Weighted cluster bounds for the infinite-U Hubbard model on a chain with triangles, four-rings and four sites per cell at n = 1/2

Spin-½ electrons move on an infinite one-dimensional lattice with sites A, B, C and D in each cell, and the operators c are projected so that no site is doubly occupied. Each cell's bonds, with the far end's cell offset in brackets, are of five types:
  α: A–C, B–C
  β: A–D, B–D
  γ: C–D
  δ: C–A(1), C–B(1)
  ζ: D–D(1)
Coordination numbers are 3 for A and B, and 5 for C and D.

  H = −Σ_bonds t T_ij,

with T_ij = Σ_σ (c†_iσ c_jσ + h.c.) and n_i = n_i↑ + n_i↓. Here t = 1. There are n = 1/2 electrons per site, or 2 per cell, and e is the ground-state energy per site. How well do clusters of 2 to 10 sites bound e from below?

Bounds are rounded outwards (lower ones down, upper ones up). Unless stated otherwise, gaps and percentages come from the printed numbers.

Single bonds. First write H as a sum of two-site operators h.
  α, 2 per cell (1 = A, 2 = C): h = −T_12. With N = 0 to 2 electrons the lowest levels are 0, −1 and 0.
  β, 2 per cell (1 = A, 2 = D): the same h as α.
  γ, 1 per cell (1 = C, 2 = D): the same h as α.
  δ, 2 per cell (1 = C, 2 = A): the same h as α.
  ζ, 1 per cell (1 = D, 2 = D): the same h as α.
The minima add, so e ≥ [2 × (−1) + 2 × (−1) − 1 + 2 × (−1) − 1]/4 = −2.0000.

Upper bounds come from trial states. Uncorrelated sites, filled at random, have energy 0. A Fermi sea with one fixed spin direction on each site (a net spin of 0.25 per site) gives e ≤ −0.7296. Matrix-product states of bond dimension 16, 40 and 100 give e ≤ −0.9433, −0.9494 and −0.9496. A gap is the distance from a lower bound to −0.9496, relative to the energy 0.9496 gained over the uncorrelated sites.

Anderson's clusters. Averaging a ground state over the lattice's symmetries keeps its energy and gives equivalent terms equal means. The equivalent sites are A ~ B. So if a cluster operator h has the same total coefficient, for each type of term, as one cell of H − μ Σ n_i, then 4e − 2μ = ⟨h⟩, which is at least the lowest level λ of h over all sectors of particle number and Sᶻ. Each bound has its own best μ, and a cluster's means refer to a mixture of the lowest states of h with the right density. Several clusters (I, II, …) may share h, and then their λ add. In equal sharing, each of them counts once for every symmetric copy that it has per cell. The table gives the lower bound on e when each total is shared equally, and when the shares are optimized. Sites are named by position, so B1 is site B of cell 1.
row | sites | shape | bonds | largest sector | equal weights | optimized | gap | seconds
(a) | A0 C0 D0; C0 A1 B1; C0 D0 D1 | triangle; path; path | 1α 1β 1γ; 2δ; 1γ 1ζ | 6 | −1.4125 | −1.4039 | 48% | <0.1
(b) | A0 C0 D0; C0 A1 D1; D0 A1 D1 | triangle; path; path | 1α 1β 1γ; 1β 1δ; 1β 1ζ | 6 | −1.4645 | −1.4533 | 53% | <0.1
(c) | C0 A1 C1 D1; C0 D0 A1 D1 | triangle, one dangling site; 4-ring | 1α 1β 1γ 1δ; 1β 1γ 1δ 1ζ | 12 | −1.3844 | −1.3531 | 42% | 0.1
(d) | C0 A1 C1 D1; A0 C0 D0 D1 | triangle, one dangling site; triangle, one dangling site | 1α 1β 1γ 1δ; 1α 1β 1γ 1ζ | 12 | −1.4000 | −1.3398 | 41% | <0.1
(e) | A0 C0 D0 A1 D1 | triangle, 4-ring | 1α 2β 1γ 1δ 1ζ | 30 | −1.2172 | −1.2171 | 28% | <0.1
(f) | C0 D0 A1 C1 D1 | triangle, 4-ring | 1α 1β 2γ 1δ 1ζ | 30 | −1.2246 | −1.2245 | 29% | <0.1
(g) | C0 D0 A1 B1 C1 D1 | two triangles, four 4-rings | 2α 2β 2γ 2δ 1ζ | 90 | −1.1065 | −1.0804 | 14% | 0.1
(h) | A0 C0 D0 A1 B1 C1 D1 | three triangles, four 4-rings | 3α 3β 2γ 2δ 1ζ | 210 | −1.0555 | −1.0370 | 9.2% | 0.3
(i) | C0 D0 A1 B1 C1 D1 D2 | two triangles, four 4-rings, one dangling site | 2α 2β 2γ 2δ 2ζ | 210 | −1.0848 | −1.0513 | 11% | 0.3
(j) | A0 B0 C0 D0 A1 B1 C1 D1 | four triangles, four 4-rings | 4α 4β 2γ 2δ 1ζ | 560 | −1.0322 | −1.0075 | 6.1% | 0.4
(k) | C0 A1 B1 C1 D1 A2 B2 C2 D2 | four triangles, six 4-rings | 4α 4β 2γ 4δ 1ζ | 1680 | −1.0380 | −0.9951 | 4.8% | 1
(l) | C0 D0 A1 B1 C1 D1 A2 B2 C2 D2 | four triangles, eight 4-rings | 4α 4β 3γ 4δ 2ζ | 4200 | −1.0349 | −0.9780 | 3.0% | 3
With equal weights (k) and (l) each lose to some smaller cluster. Optimized, (j) with 8 sites beats every equal-weight row.

Number the sites as listed, from 1. Row (a) has bonds α 12, β 13, γ 23 in I, δ 12 13 in II and γ 12, ζ 23 in III. Its optimized weights, at μ = 0, round to
  h on I = −2 T_12 − 2 T_13 − 0.37 T_23.
  h on II = −2(T_12 + T_13)/2.
  h on III = −0.63 T_12 − T_23.
With 0, 1, 2, … electrons the lowest levels are about 0.00, −3.019, −3.019, 0.00 on I; 0.00, −1.414, −1.414, 0.00 on II; 0.00, −1.182, −1.182, 0.00 on III. The proved minima give e ≥ [−3.0195 − 1.4143 − 1.1820]/4 ≥ −1.4040. Keeping more decimals of the minima gives −1.4039.

Row (e) has bonds α 12, β 13 45, γ 23, δ 24, ζ 35. Its optimized weights, at μ = 0.52, round to
  h = −2 T_12 − 1.04 T_13 − 0.96 T_45 − T_23 − 2 T_24 − T_35 − 0.5 n_1 − 0.54 n_4 − 0.52 n_2 − 0.27 n_3 − 0.25 n_5.
The levels are about 0.00, −3.95, −5.909, −5.908, −5.06, −2.08. The proved minimum gives e ≥ [−5.9088 + 0.52 × 2]/4 = −1.2172. A separate certificate, not shown, has less rounded coefficients, and its own minimum over all particle numbers gives −1.2171.

Row (g) has bonds α 35 45, β 36 46, γ 12 56, δ 13 14, ζ 26. Its optimized weights, at μ = 0.57, round to
  h = −2(T_35 + T_45)/2 − 2(T_36 + T_46)/2 − 0.51 T_12 − 0.49 T_56 − 2(T_13 + T_14)/2 − T_26 − 1.14(n_3 + n_4)/2 − 0.48 n_1 − 0.09 n_5 + 0.22 n_2 − 0.79 n_6.
The levels are about 0.00, −3.29, −5.37, −5.461, −5.22, −4.38, −2.28. The proved minimum gives e ≥ [−5.4615 + 0.57 × 2]/4 ≥ −1.0804.

Row (k) has bonds α 24 34 68 78, β 25 35 69 79, γ 45 89, δ 12 13 46 47, ζ 59. In its certificate, at μ = 0.54, h is the sum over rows of the coefficient times the average of the operators.
operators | equal share | mean at equal shares (uncertified) | optimized coefficient, rounded
T_ij on α bonds, total −2:
  T_24, T_34 | 1/2 | 0.53 | −1.57
  T_68, T_78 | 1/2 | 0.65 | −0.43
T_ij on β bonds, total −2:
  T_25, T_35 | 1/2 | 0.46 | −0.94
  T_69, T_79 | 1/2 | 0.49 | −1.06
T_ij on γ bonds, total −1:
  T_45 | 1/2 | 0.39 | −0.62
  T_89 | 1/2 | 0.47 | −0.38
T_ij on δ bonds, total −2:
  T_12, T_13 | 1/2 | 0.65 | −0.29
  T_46, T_47 | 1/2 | 0.38 | −1.71
n_i on A and B, total −1.08:
  n_2, n_3 | 1/2 | 0.53 | −0.34
  n_6, n_7 | 1/2 | 0.51 | −0.74
n_i on C, total −0.54:
  n_1 | 1/3 | 0.46 | −0.06
  n_4 | 1/3 | 0.42 | −0.27
  n_8 | 1/3 | 0.44 | −0.21
n_i on D, total −0.54:
  n_5 | 1/2 | 0.53 | −0.22
  n_9 | 1/2 | 0.51 | −0.32
The terms that leave no choice add −T_59.
The levels are about 0.00, −2.52, −4.21, −4.73, −5.060, −5.061, −5.035, −4.80, −4.02, −2.16. The proved minimum gives e ≥ [−5.0609 + 0.54 × 2]/4 ≥ −0.9953. A separate certificate with less rounded coefficients gives −0.9951. Equal weights let ⟨T_12⟩ exceed ⟨T_46⟩ by 0.27, and the optimum brings both to about 0.40.

Reweighting (k) gains 0.0429, or 49% of its gap at equal weights. By the unrounded bounds of separate runs, reweighting only T_ij gives 89% of that gain and only n_i gives 1%.

The gap 0.0455 of (k) splits among the terms of H by the difference of their uncertified means:
term | coefficient per site | mean in the bound | in the best trial state | part of the gap
T_ij on α bonds | −0.5 | 0.543 | 0.538 | 0.003
T_ij on β bonds | −0.5 | 0.567 | 0.637 | −0.035
T_ij on γ bonds | −0.25 | 0.494 | 0.524 | −0.008
T_ij on δ bonds | −0.5 | 0.404 | 0.363 | 0.021
T_ij on ζ bonds | −0.25 | 0.459 | 0.199 | 0.065

Result: −0.9780 ≤ e ≤ −0.9496, a gap of 3.0%. The lower bound comes from row (l), by a separate certificate that is not shown. The best mean-field energy found, −0.7296, is too high by 0.2200 to 0.2484.